Three electrons in a harmonic trap with a barrier, in one dimension

Three electrons (ħ = m = 1) move in the continuum on the whole line, in the potential v(x) = 0.25x² + 2 exp(−x²). They have the softened Coulomb repulsion w(r) = 0.5/√(r² + 1). E is the lowest doublet, and E′ the lowest quartet.

Bounds, including those on orbital energies and Onsager's cost, are rounded outwards (lower ones down, upper ones up). Tabulated gaps and the percentage recovered come from the printed numbers.

Cutting the line at ±6 with Neumann conditions can only lower E, and v ≥ 9.000 outside. With one, two or three electrons out there, their repulsion dropped and the rest bounded as below, the energy is at least 2.894 + 9.000 = 11.894, 1.318 + 2 × 9.000 = 19.318 or 3 × 9.000 = 27.000. So a lower bound for |x| < 6 holds on the whole line, up to 11.894.

Inside the cuts, orbitals 1 to 5 have energies of at least 1.318, 1.474, 2.355, 2.837, 3.551. Dropping w gives E ≥ 2 × 1.318 + 1.474 = 4.110.

Onsager: w is positive definite, so the three electrons with countercharges 1.1, 0.7 and 1.1 at −1.75, 0 and 1.75 have energy ≥ 0, self-terms included. In place of their repulsion, v gains 1.1w(|x + 1.75|) + 0.7w(|x|) + 1.1w(|x − 1.75|), at a cost of ½(3 + 1.1² + 0.7² + 1.1²)w(0) + 1.54w(1.75) + 1.21w(3.5) ≤ 2.026. The new levels inside the cuts give E ≥ 2 × 2.170 + 2.306 − 2.026 = 4.620, recovering 68% of w's effect (about 0.746).

A preliminary trial state gives E ≤ 4.86. Bazley's inequality w ≥ P[P(w + c)⁻¹P]⁻¹P − c holds for any projection P and shift c > 0. If P keeps the orbital products with energy under the cutoff 4.86 + 3c, all others stay at or above 4.86, and a finite matrix gives the bound. Projected singly, the pairs in the orbitals (1,1,2), even or odd under exchange, would trade means for harmonic means:
pair | number | ⟨w⟩ | 1/⟨1/(w + 0.02)⟩ − 0.02
(1,1) even | 1 | 0.296 | 0.242
(1,2) odd | 1.5 | 0.285 − 0.110 ≈ 0.175 | 0.161
(1,2) even | 0.5 | 0.285 + 0.110 ≈ 0.395 | 0.369
First order is about 4.110 + 0.296 + 1.5 × 0.175 + 0.5 × 0.395 ≈ 4.866. The cutoff 4.92 keeps two doublets and gives 4.821. The best trial state's main configurations in the first eight orbitals have these uncertified weights.
orbitals | energy | in that matrix's lowest state | in the best trial state
(1,1,2) | 2 × 1.318 + 1.474 = 4.110 | 1.0000 | 0.9908
(1,2,3) | 1.318 + 1.474 + 2.355 = 5.147 | left out | 0.0066
(1,1,4) | 2 × 1.318 + 2.837 = 5.473 | left out | 0.0017
(2,3,3) | 1.474 + 2 × 2.355 = 6.184 | left out | 0.0003
(1,2,5) | 1.318 + 1.474 + 3.551 = 6.343 | left out | 0.0003
all others | – | under 0.0005 | 0.0003

Rayleigh–Ritz with walls at ±6 gives upper bounds, and gaps are relative to w's effect, 0.746.
c | cutoff | Neumann states | lower | upper | gap | time
0.02 | 4.92 | 2 | 4.821 | 4.868 | 6.3% | 40 ms
0.2 | 5.46 | 6 | 4.844 | 4.861 | 2.3% | 40 ms
0.7 | 6.96 | 21 | 4.8542 | 4.8563 | 0.28% | 50 ms
1.5 | 9.36 | 77 | 4.85553 | 4.85578 | 0.034% | 60 ms
3 | 13.86 | 322 | 4.855693 | 4.855718 | 0.0034% | 0.13 s
5 | 19.86 | 974 | 4.8557079 | 4.8557119 | 0.00054% | 0.64 s
At the fixed cutoff 13.86, c = 0.15 gives 4.855549, c = 1.5 gives 4.855675, c = 3 gives 4.855693 and c = 3.3 gives only the omitted states' 13.86 − 3 × 3.3 = 3.96. Altogether 4.8557079 ≤ E ≤ 4.8557119. Even without w, the enclosures of the orbital energies would leave a gap of 1.8×10⁻⁶.

The same method encloses the other state.
state | bound without w (inside the cuts) | main orbitals and weight | lower | upper | minus E
lowest quartet | 5.147 | (1,2,3), 99% | 5.7788729 | 5.7788765 | [0.9231610, 0.9231686]

Other repulsions give:
w | E | E′ − E
0.05/√(r² + 1) | [4.18750, 4.18751] | [1.02480, 1.02482]
0.125/√(r² + 1) | [4.30020, 4.30021] | [1.00742, 1.00744]
0.25/√(r² + 1) | [4.48681, 4.48683] | [0.97887, 0.97890]
0.75/√(r² + 1) | [5.21909, 5.21914] | [0.86902, 0.86908]